The transverse-field Ising model on a 15-site fragment of the triangular lattice, at Γ = 2

With Pauli matrices on 15 sites, H = C − Γ Σ Xᵢ and C = Σ J ZᵢZⱼ over 21 bonds:
J = 1 on the path 1–2–…–5, the path 8–9–…–13, 1–3, 3–5, 4–6, 5–7, 6–9, 6–10, 7–11, 7–12, 8–14, 9–14, 12–15, 13–15
Bound the lowest energy E₀.

Bounds are rounded outwards (lower ones down, upper ones up), and the values g(b) are rounded down before they are summed. Errors come from the printed bounds.

C is least, −9, in 756 configurations, such as {1,2,4,5,8,10,12} down, which frustrates 1–2, 4–5, 6–9, 7–11, 9–14, 13–15. So −9 − 15×2 = −39 ≤ E₀ ≤ −30, the energy with every X = 1. Give each site half of its bonds' energy, of size at most ½Σ|J|. Xᵢ anticommutes with that, so E₀ ≥ −6×√(2² + 1²) − 6×√(2² + 1.5²) − 3×√(2² + 2²) ≥ −36.902. That ignores frustration. Sharing out only 0.65C, and bounding the rest by C's minimum, E₀ ≥ −0.35×9 − 6×√(2² + 0.65²) − 6×√(2² + 0.975²) − 3×√(2² + 1.3²) ≥ −36.274.

No off-diagonal element is positive, so E₀ ≥ min Hψ/ψ over configurations, for any ψ > 0 (Barta). Take ψ = r^(C/2) with r = 0.813. If flipping site i raises C by 2bᵢ, then Hψ/ψ = Σ g(bᵢ) with g(b) = −b/2 − 2×0.813ᵇ, which is at least −2.874 at b = 4, −2.575 at 3, −2.322 at 2, −2.126 at 1, −2 at 0, −1.961 at −1, −2.026 at −2, −2.222 at −3, −2.578 at −4. The worst configuration at each value of C:
C | configurations | down spins of the worst | Hψ/ψ
−9 | 756 | {1,2,4,5,8,10,12} | 2g(4) + g(3) + g(2) + 5g(1) + 6g(0) ≥ −33.275
−7 | 2106 | {1,2,4,5,9,12} | 3g(4) + 4g(1) + 6g(0) + 2g(−1) ≥ −33.048
−5 | 3672 | {1,2,4,5,9,11} | 2g(4) + g(3) + 5g(1) + 4g(0) + 3g(−2) ≥ −33.031
−3 | 5238 | {1,2,4,5,8,12} | 2g(4) + g(2) + 3g(1) + 5g(0) + 2g(−1) + g(−2) + g(−3) ≥ −32.618
−1 | 5436 | {1,2,4,5,8,10} | g(4) + g(3) + g(2) + 3g(1) + 4g(0) + 2g(−1) + 2g(−2) + g(−4) ≥ −32.701
1 | 5130 | {1,2,4,5,9} | 2g(4) + 3g(1) + 4g(0) + 2g(−1) + 2g(−2) + g(−3) + g(−4) ≥ −32.9
3 | 4240 | {3,6,8} | g(4) + g(3) + g(2) + g(1) + 4g(0) + 2g(−1) + 2g(−2) + 2g(−3) + g(−4) ≥ −32.893
5 | 2742 | {3,9} | 2g(4) + 4g(0) + 4g(−1) + 2g(−2) + 2g(−3) + g(−4) ≥ −32.666
7 | 1836 | {3,6} | g(4) + g(3) + g(1) + 2g(0) + 2g(−1) + 5g(−2) + 2g(−3) + g(−4) ≥ −32.649
9 | 926 | {1,2,4,5} | g(4) + 2g(1) + 2g(0) + 2g(−1) + 4g(−2) + 2g(−3) + 2g(−4) ≥ −32.752
11 | 408 | {1,4} | g(3) + g(2) + 2g(0) + 2g(−1) + 4g(−2) + 3g(−3) + 2g(−4) ≥ −32.745
13 | 210 | {3} | g(4) + 2g(0) + 2g(−1) + 4g(−2) + 4g(−3) + 2g(−4) ≥ −32.944
15 | 36 | {4} | g(3) + 2g(−1) + 7g(−2) + 3g(−3) + 2g(−4) ≥ −32.501
17 | 30 | {1} | g(2) + g(0) + 5g(−2) + 6g(−3) + 2g(−4) ≥ −32.94
21 | 2 | {} | 6g(−2) + 6g(−3) + 3g(−4) ≥ −33.222
So Barta's bound is E₀ ≥ −33.275.

The eigenvector certifies −32.16266 ≤ E₀ ≤ −32.16265. It has mean X ≈ 0.94, and weight ≈ 0.13 on the 756 minima of C. Optimized Barta and Rayleigh bounds, with sizes counted after symmetry, and errors from that upper end relative to the 2.16265 that it gains below −30:
  log ψ ∝ C (1 parameter): −33.268 (51%) and −32.135 (1.3%)
  a weight per bond (5 parameters): −32.916 (35%) and −32.141 (1.0%)
  + ZᵢZⱼ at distance 2 (8 parameters, 0.2 s): −32.360 (9.1%) and −32.1613 (0.062%)
  + all ZᵢZⱼ (15 parameters, 0.2 s): −32.284 (5.6%) and −32.16232 (0.015%)
  + any function of each bᵢ (18 parameters, 0.3 s): −32.204 (1.9%) and −32.16260 (<0.01%)
Minimizing ⟨H⟩ subject only to ⟨O†O⟩ ≥ 0 needs no enumeration. It gives −32.263 (4.6%; 48 moments) with O spanned by 1 and single Paulis, −32.263 (4.6%; 108 moments) with bond ZZ too and −32.1642 (0.072%; 663 moments, 1 s) with all bond strings.

The two simple lower bounds at other fields, each retuned, with wC shared out among the sites and the rest bounded by C's minimum:
Γ | w | anticommutation ≥ | r | Barta ≥ | E₀ ≤
0.25 | 0.1 | −12.43 | 0.49 | −11.24 | −10.75
1 | 0.3 | −22.65 | 0.708 | −19.90 | −18.67
3 | 0.95 | −49.92 | 0.863 | −47.44 | −46.53
10 | 1 | −151.57 | 0.9528 | −150.86 | −150.50